Choosing N-representability conditions beyond P, Q and G: 6 electrons in 6 orbitals of BC⁻ at 2.30 Å

BC⁻, with its nuclei 2.30 Å apart along z. We keep 6 electrons in 6 localized ROHF/cc-pVDZ orbitals of the triplet, and freeze the other 6. Filled in the mean field: 1 = s(B), 2 = πx(B–C). Half filled: 3 = σ(B–C), 4 = py(C). Empty: 5 = πx*(B–C), 6 = py(B).

H = Σ h_pq E_pq + ½ Σ (pq|rs)(E_pq E_rs − δ_qr E_ps), where E_pq = a_p†a_q + b_p†b_q, and a and b annihilate up and down electrons. Our bounds are for this finite model, defined by these rounded integrals, with h_pq = h_qp, (pq|rs) = (qp|rs) = (rs|pq) and all others zero. All energies are in millihartree.
h11 = −1762, h22 = −1498, h33 = −1649, h44 = −1587, h55 = −1567, h66 = −1540, h13 = −94, h25 = 48, h46 = −9
(11|11) = 448, (11|22) = 319, (11|33) = 262, (11|44) = 213, (11|55) = 306, (11|66) = 442, (22|22) = 314, (22|33) = 310, (22|44) = 302, (22|55) = 337, (22|66) = 313, (33|33) = 455, (33|44) = 438, (33|55) = 388, (33|66) = 264, (44|44) = 532, (44|55) = 400, (44|66) = 225, (55|55) = 414, (55|66) = 304, (66|66) = 473
(12|12) = 48, (13|13) = 33, (14|14) = 3, (15|15) = 37, (16|16) = 91, (23|23) = 13, (24|24) = 10, (25|25) = 122, (26|26) = 12, (34|34) = 23, (35|35) = 17, (36|36) = 7, (45|45) = 18, (46|46) = 15, (56|56) = 11
(11|13) = −32, (11|25) = 99, (11|46) = 28, (22|13) = 12, (22|25) = 2, (22|46) = −2, (33|13) = 48, (33|25) = −89, (33|46) = −33, (44|13) = 54, (44|25) = −128, (44|46) = −54, (55|13) = 25, (55|25) = −61, (55|46) = −23, (66|13) = −23, (66|25) = 88, (66|46) = 31
(12|15) = 41, (12|23) = 1, (12|35) = −8, (13|25) = −36, (13|46) = −9, (14|16) = 12, (14|34) = 5, (14|36) = −1, (15|23) = −4, (15|35) = −4, (16|34) = 3, (16|36) = −10, (23|35) = −8, (24|26) = 1, (24|45) = −12, (24|56) = 4, (25|46) = 34, (26|45) = 3, (26|56) = 10, (34|36) = −2, (45|56) = −2

How cheaply can we bound the energy E of the lowest triplet to within 4? The variational 2-RDM (two-electron reduced density matrix) lower bound, or bootstrap, is a semidefinite program. Its unknowns are the one- and two-body moments (expectation values), and it minimizes ⟨H⟩ under conditions that the true state meets. The moments that it finds, the minimizer, need not be those of any state. They can be taken real, and averaged over spin rotations and the changes of orbitals' signs that leave H unchanged. For an open shell, averaging over rotations makes the program smaller but the bound weaker. We start with the sum rules ⟨N⟩ = 6, ⟨E_pq N⟩ = 6⟨E_pq⟩ and ⟨S²⟩ = 2, and with ⟨O†O⟩ ≥ 0 for every O that removes two electrons (the P condition), adds two (Q) or moves one (G). At each step we try further conditions, going on to larger ones, up to a limit, if none gains much. We shortlist them by their results, and from that list keep the cheapest that meets the target, or else the cheapest that gains at least three quarters as much as the best.

For orbital 1, say, n1 = E11, m1 = 2 − n1, q1 = n1 − 1, S1 is its spin, and z1, s1 and d1 project on zero, single and double occupation. A configuration lists the number of electrons in each orbital. The upper bound comes from a truncated configuration-interaction (CI) trial state, here CI in the configurations 221100, 201120, 211110, 211011, 021102, 221001, 001122, 011112, 112110, 122001, 120102 and 201201, at −5363.86. Its main configurations, with their weights rounded down, are 221100 71.7%, 201120 11.6%, 211110 11.1%, 021102 1.7%, 211011 1.4%, 221001 1.3%. We build several such states with the help of full CI, which is affordable here, and pick one with a small error. Full CI also guides the search, by showing how much is left to gain. Numbers are computed in floating point unless they are called proved. Proved bounds are rounded outwards. Unproved energies and gains can be off by 1 in their last digit, as we round them so that they add up. Working uses the printed numbers, an expectation value given without working uses the unrounded moments, and a 0 may be a small number rounded.

Step 1. P, Q and G give −5395.45, which leaves a gap of 31.59. We show a few of the moments, rounded, in units of 10⁻³. We mostly pick ones that differ a lot from the trial state's, or that a test below depends on.
moment | meaning | trial state | minimizer
n5 | electrons in πx*(B–C) | 369 | 301
n6 | electrons in py(B) | 77 | 462
z2 | πx(B–C) empty | 120 | 86
m1n6 | holes in s(B) times electrons in py(B) | 97 | 205
S4·S6 | spin correlation of py(C) and py(B) | 0 | −250
E52 | an electron from πx(B–C) to πx*(B–C) | −120 | −192
E64 | an electron from py(C) to py(B) | 114 | 373
Against the trial state, the minimizer changes the terms of H that move no electrons by +49.4. Among the others, it saves most on moving an electron from πx(B–C) to πx*(B–C) (−42.2), then an electron from py(C) to py(B) (−33.6), then two electrons from πx(B–C) and py(C) to πx*(B–C) and py(B) (−20.6).

Erdahl's T2 condition is ⟨O†O + OO†⟩ ≥ 0 for any sum O of products of a creator followed by two annihilators. The three-body terms cancel. The negative eigenvalues of the whole T2 matrix, over spin orbitals, add up to −4169 in those units, with most weight on products of the orbitals 5†25 (4%), 1†12 (3%), 2†16 (3%) and 5†45 (3%).

To find the numbered tests, we scan thousands of simple inequalities at the minimizer, and pick a few that it breaks, favouring short ones with a large estimated gain. For contrast, we sometimes add one that it meets.

(1) Let T = S1 + S3, the spin of s(B) and σ(B–C), and R = S − T. They must couple to spin 1, so T·S = ½(S² + T² − R²) is 0 if T² = 0, and otherwise has these ranges: T² = ¾, −½ to 1; T² = 2, −1 to 2. So 4 T² − 3 T·S ≥ 0.
⟨T²⟩ = ⟨¾ s1 + ¾ s3 + 2 S1·S3⟩ = ¾(19) + ¾(971) + 2(0) = 742.5
⟨T·R⟩ = ⟨S1·S2 + S1·S4 + S1·S5 + S1·S6 + S2·S3 + S3·S4 + S3·S5 + S3·S6⟩ = −6 + (−27) + (−4) + 7 + 72 + 199 + 34 + (−43) = 232
With T·S = T² + T·R, ⟨4 T² − 3 T·S⟩ = ⟨T² − 3 T·R⟩ = 742.5 − 3(232) = 46.5, so it holds. The trial state gives 102.

(2) X = m2 − n5, or 2 less the electrons in πx(B–C) and πx*(B–C), takes integer values, so X² ≥ X.
⟨X⟩ = ⟨m2 − n5⟩ = 698 − 301 = 397
⟨X²⟩ = ⟨m2 + n5 + 2 z2 + 2 d5 − 2 m2n5⟩ = 698 + 301 + 2(86) + 2(86) − 2(558) = 227
⟨½X(X − 1)⟩ = ½(227) − ½(397) = −85, which is impossible. The trial state gives 0.4.

(3) An odd number of electrons in s(B), py(C) and py(B) leaves a net spin. With Y = m1 − q4 − n6 and T = S1 + S4 + S6, Y + 2Tz is odd, so its square is at least 1, and averaging over rotations gives 3Y² + 4T² ≥ 3.
⟨Y²⟩ = ⟨1 + m1 + n6 + 2 z1 − s4 + 2 d6 − 2 m1q4 − 2 m1n6 + 2 q4n6⟩ = 1000 + 120 + 462 + 2(50) − 860 + 2(20) − 2(−36) − 2(205) + 2(−127) = 270
⟨T²⟩ = ⟨¾ s1 + ¾ s4 + ¾ s6 + 2 S1·S4 + 2 S1·S6 + 2 S4·S6⟩ = ¾(19) + ¾(860) + ¾(422) + 2(−27) + 2(7) + 2(−250) ≈ 436
⟨3Y² + 4T² − 3⟩ = 3(270) + 4(436) − 3000 = −446, which is impossible. The trial state gives 29.2.

T2′ extends T2 by letting each of its two squares add its own single annihilators, on any of the same orbitals, to O. Braces limit O to some orbitals. Three sets in braces give the orbitals for each of O's three factors. Doublet or quartet limits O to that spin. We can ask that a few orbitals have a positive reduced density matrix, with only the electron numbers and spins that the other orbitals can complete. Its higher moments are new unknowns, shared with any other condition on those orbitals.
A condition's cost is its number of Lagrange multipliers: one for an equation or inequality, and r(r + 1)/2 for each spin block with r rows, which makes 2034 for P, Q and G. Its least eigenvalue is that of its matrix at the current minimizer, in the moments' units, with a row for each distinct product of operators. Its gain is the rise in the bound when we add it and solve again. A density matrix has a row for each allowed state. Higher moments are chosen to make the least eigenvalue as large as possible, even where kept conditions share them.
To search for good orbitals for a type of condition, we estimate the gains of many choices, solve with up to three of the most promising, and list the best. Other candidates may just take the orbitals of a numbered test. In all we solve with 18 conditions, and list 8.
condition | cost | least eigenvalue | gain
(2) for every choice of orbitals | 15 | – | 1.26
(3) for every choice of orbitals | 20 | – | 0.53
T2′ on {1}†{1}{2,5} | 58 | −18 | 1.12
T2′ on {1,4} | 81 | −8.5 | 0.13
density matrix of {1,4,6} | 103 | −3.2 | 2.73
T2 on {1,3}†{1}{2,4,5,6} | 172 | −26 | 3.48
quartet T2 on {1,2,3,5}†{1,5,6}{4,5,6} | 300 | −22 | 0.95
doublet T2 on {1,3}†{2,5}{1,4,6} | 300 | −48 | 3.52
We keep the density matrix of {1,4,6}, and the gap falls to 28.86.

Step 2.
moment | meaning | trial state | minimizer
n6 | electrons in py(B) | 77 | 448
m2q4 | holes in πx(B–C) times excess electrons in py(C) | −13 | 63
q3n6 | excess electrons in σ(B–C) times electrons in py(B) | −1 | −54
S4·S6 | spin correlation of py(C) and py(B) | 0 | −233
E52 | an electron from πx(B–C) to πx*(B–C) | −120 | −197

T1 is like T2, but for products of three annihilators. The negative eigenvalues of T1 add up to −1224, led by 156 (14%), 125 (8%), 346 (8%) and 225 (7%). Those of T2 add up to −3650, led by 5†25 (4%), 1†12 (3%), 1†15 (3%) and 6†46 (3%).

(4) An odd number of electrons in s(B), py(C) and py(B) leaves a net spin. With Y = m1 − 2 q3 − q4 − n6 and T = S1 + S4 + S6, Y + 2Tz is odd, so 3Y² + 4T² ≥ 3.
⟨Y²⟩ = ⟨5 + m1 + n6 + 2 z1 − 4 s3 − s4 + 2 d6 − 4 m1q3 − 2 m1q4 − 2 m1n6 + 4 q3q4 + 4 q3n6 + 2 q4n6⟩ = 5000 + 108 + 448 + 2(44) − 4(947) − 861 + 2(40) − 4(27) − 2(−22) − 2(185) + 4(−22) + 4(−54) + 2(−67) = 203
⟨T²⟩ = ⟨¾ s1 + ¾ s4 + ¾ s6 + 2 S1·S4 + 2 S1·S6 + 2 S4·S6⟩ = ¾(19) + ¾(861) + ¾(369) + 2(−11) + 2(4) + 2(−233) ≈ 457
⟨3Y² + 4T² − 3⟩ = 3(203) + 4(457) − 3000 = −563, which is impossible. The trial state gives 29.2.

(5) X = m2 − q4 − n5, or 3 less the electrons in πx(B–C), py(C) and πx*(B–C), takes integer values, so X² ≥ X.
⟨X⟩ = ⟨m2 − q4 − n5⟩ = 681 − 27 − 308 = 346
⟨X²⟩ = ⟨1 + m2 + n5 + 2 z2 − s4 + 2 d5 − 2 m2q4 − 2 m2n5 + 2 q4n5⟩ = 1000 + 681 + 308 + 2(113) − 861 + 2(92) − 2(63) − 2(574) + 2(−10) = 244
⟨½X(X − 1)⟩ = ½(244) − ½(346) = −51, which is impossible. The trial state gives 0.

We solve with 26 conditions, and list 12.
condition | cost | least eigenvalue | gain
(4) alone | 1 | – | 0.36
quartet T2 on {4,6}†{2,5,6}{4,5,6} | 78 | −16 | 0.30
T2′ on {2,3} | 81 | −7.8 | 0.03
density matrix of {1,2,5} | 103 | −3.0 | 2.88
density matrix of {2,4,5} | 103 | −3.2 | 1.57
quartet T2 on {1,2,3,5} | 300 | −22 | 1.26
doublet T2 on {1,3}†{2,5}{1,4,6} | 300 | −49 | 3.71
T2 on {1,3}†{2,5}{1,4,6} | 378 | −49 | 4.16
T1 on {2,5}{2,4,6}{1,2,3,5} | 606 | −65 | 6.63
T2′ on {1,2,5} | 606 | −18 | 1.36
quartet T2 on {3,4,5,6}†{1,4,5,6}{2,4,5,6} | 820 | −24 | 1.28
T1 on {2,3,4,5,6} | 875 | −52 | 4.38
We keep T1 on {2,5}{2,4,6}{1,2,3,5}, and the gap falls to 22.23.

Step 3.
moment | meaning | trial state | minimizer
n6 | electrons in py(B) | 77 | 469
m2q3 | holes in πx(B–C) times excess electrons in σ(B–C) | 1 | −110
S4·S6 | spin correlation of py(C) and py(B) | 0 | −271
E64 | an electron from py(C) to py(B) | 114 | 357
E32² | a pair from πx(B–C) to σ(B–C) | 0 | −57

The negative eigenvalues of T1 add up to −516, led by 335 (9%), 246 (9%), 244 (7%) and 133 (6%). Those of T2 add up to −2000, led by 2†33 (4%), 5†25 (3%), 1†16 (3%) and 6†46 (3%).

(6) An orbital that is empty or doubly occupied acts as a spin ½ (Anderson's pseudospin), which adding a pair flips. W = ¼[(n2 − 1)(n3 − 1) − (E23² + E32²)] is a product of the pseudospins of πx(B–C) and σ(B–C). It is ¼ or −¾ if neither is singly occupied, and otherwise 0. So W ≤ ¼(1 − s3).
⟨¼(1 − s3) − W⟩ = ⟨¼ − ¼ q3 − ¼ s3 + ¼ m2q3 + ½ E32²⟩ = 250 − ¼(−26) − ¼(948) + ¼(−110) + ½(−57) = −36.5, which is impossible. The trial state gives 0.7.

We solve with 13 conditions, and list 8.
condition | cost | least eigenvalue | gain
(6) alone | 1 | – | 0.12
density matrix of {2,3} | 15 | −18 | 0.22
T2′ on {2,3} | 81 | −49 | 0.21
T2 on {4,6}†{2,5}{4,6} | 172 | −57 | 0.88
doublet T2 on {4,6}†{4,6}{2,3,5} | 300 | −57 | 0.90
density matrix of {2,4,5,6} | 813 | −1.8 | 5.90
quartet T2 on {2,4,5,6}†{1,4,5,6}{2,4,5,6} | 820 | −9.9 | 0.41
T1 on {2,3,4,5,6} | 875 | −43 | 1.58
We keep the density matrix of {2,4,5,6}, and the gap falls to 16.33.

Step 4.
moment | meaning | trial state | minimizer
n6 | electrons in py(B) | 77 | 422
S2·S3 | spin correlation of πx(B–C) and σ(B–C) | −45 | 44
S3·S5 | spin correlation of σ(B–C) and πx*(B–C) | 13 | 45
S4·S6 | spin correlation of py(C) and py(B) | 0 | −218
E64 | an electron from py(C) to py(B) | 114 | 294
Against the trial state, the minimizer changes the terms of H that move no electrons by +35.5. Among the others, it saves most on moving an electron from py(C) to py(B) (−25.1), then an electron from πx(B–C) to πx*(B–C) (−21.4), then two electrons from πx(B–C) and py(C) to πx*(B–C) and py(B) (−8.2).

The negative eigenvalues of T2 add up to −939, led by 1†12 (6%), 1†13 (6%), 1†16 (6%) and 3†46 (5%).

(7) While σ(B–C) holds one electron, the other orbitals have spin ½ or 3/2, to make 1 in all. Then S3·S = ½(S² + S3² − (S − S3)²) is 1 or −½. So S3·S ≤ s3.
⟨S3·S⟩ = ⟨¾ s3 + S1·S3 + S2·S3 + S3·S4 + S3·S5 + S3·S6⟩ = ¾(933) + 0 + 44 + 194 + 45 + 11 ≈ 994
⟨s3 − S3·S⟩ = 933 − 994 = −61, which is impossible. The trial state gives 34. Mixing in 61/95 ≈ 64% of the trial state would repair it, so alone it can close at most that much of the gap.

(8) The spin of σ(B–C) can couple to πx*(B–C) only while that holds one electron, and S3·S5 is −¾ in a singlet and ¼ in a triplet. So S3·S5 ≤ ¼ s5.
⟨¼ s5 − S3·S5⟩ = ¼(146) − 45 = −8.5, which is impossible. The trial state gives 19.7.

We solve with 26 conditions, and list 12. From a long list like this one we also drop some at random, but never the best of all.
condition | cost | least eigenvalue | gain
(7) alone | 1 | – | 0.50
(7) for every choice of orbitals | 6 | – | 0.50
density matrix of {3,5} | 15 | −4.2 | 0.04
(8) for every choice of orbitals | 30 | – | 0.04
density matrix of {1,2,5} | 103 | −1.1 | 1.31
quartet T2 on {1,2,3,5} | 300 | −9.3 | 0.51
T2 on {1,2,3,5}†{1}{2,3,5} | 378 | −16 | 2.00
quartet T2 on {1,3}†{1,3,4,5,6}{2,3,4,5,6} | 465 | −9.0 | 0.41
T2′ on {1,3,5}†{1,3}{1,2,5} | 981 | −19 | 2.41
quartet T2 on {1,2,3,4,6} | 1275 | −9.2 | 0.56
density matrices of {1,2,3,5} and {1,3,4,6} | 1626 | −1.2 | 7.96
quartet T2 on {1,2,3,5}†{1,3,4,5,6}{2,3,4,5,6} | 1830 | −9.3 | 0.55
We keep the density matrices of {1,2,3,5} and {1,3,4,6}, and the gap falls to 8.37.

Step 5. The unit is now 10⁻⁴.
moment | meaning | trial state | minimizer
n6 | electrons in py(B) | 772 | 2564
m2n6 | holes in πx(B–C) times electrons in py(B) | 324 | 2401
S4·S6 | spin correlation of py(C) and py(B) | 0 | −728
E52 | an electron from πx(B–C) to πx*(B–C) | −1198 | −1622
E64 | an electron from py(C) to py(B) | 1141 | 2212

The whole T1 matrix has hardly any negative part. The negative eigenvalues of T2 add up to −115, led by 1†13 (16%), 1†14 (9%), 6†44 (9%) and 5†35 (8%).

condition | cost | least eigenvalue | gain
density matrices of {1,2,4}, {1,2,6}, {1,4,5} and {1,5,6} | 412 | 0.67 | 0.38
T2′ on {1,3,5}†{1,3}{1,2,5} | 981 | 17 | 0.00
T2′ on {3,4,5}†{2,5}{1,2,3,4,5} | 1942 | −25 | 0.12
all of T1 | 2695 | 0 | 0.00
T2′ on {1,2,3,4,5}†{2,5}{1,2,3,4,5} | 4725 | −53 | 0.28
doublet T2 on {1,2,3,4,5,6}†{2,3,4}{1,2,3,4,5,6} | 13203 | −9.8 | 0.01
T2 on {1,2,3,4,5,6}†{3,4,5}{1,2,3,5,6} | 14874 | −13 | 0.02
all of T2′ | 30201 | −151 | 2.04
The last addition has cut the gain of T2′ on {1,3,5}†{1,3}{1,2,5} from 2.41 to 0.00. We keep all of T2′, and the gap falls to 6.33.

We stop here, as the conditions have grown too costly.

These five additions cost 33349, and fall short of the target. Leaving out each addition in turn would lose 0.00, 0.36, 1.53, 1.06 and 2.04. For comparison, P, Q and G would leave 20.01 with all of T1 at a cost of 2695, or 10.37 with all of T2′ at a cost of 30201.

For the member of the multiplet with Sz = S, which S₊ annihilates, instead of the average over rotations, P, Q and G alone would cost 5772 and leave an energy gap of 16.09.

For the conditions that we kept, the Lagrange multipliers write H as a constant plus terms with nonnegative expectation values (a sum-of-squares certificate, too long to print). Rounding them and the trial state, checking in exact arithmetic and rounding the result outwards proves −5370.20 ≤ E ≤ −5363.85.
Evaluating the certificate in the trial state shows where the remaining gap is, rounded so as to add up: 0.09 in P, 0.58 in Q, 1.90 in G, 0.06 in T1 on {2,5}{2,4,6}{1,2,3,5}, 0.59 in the density matrix of {2,4,5,6}, 0.43 in the density matrices of {1,2,3,5} and {1,3,4,6} and 2.68 in all of T2′. The other condition has under 0.01. Full CI gives −5366.49, so 2.63 of the gap is the trial state's own error.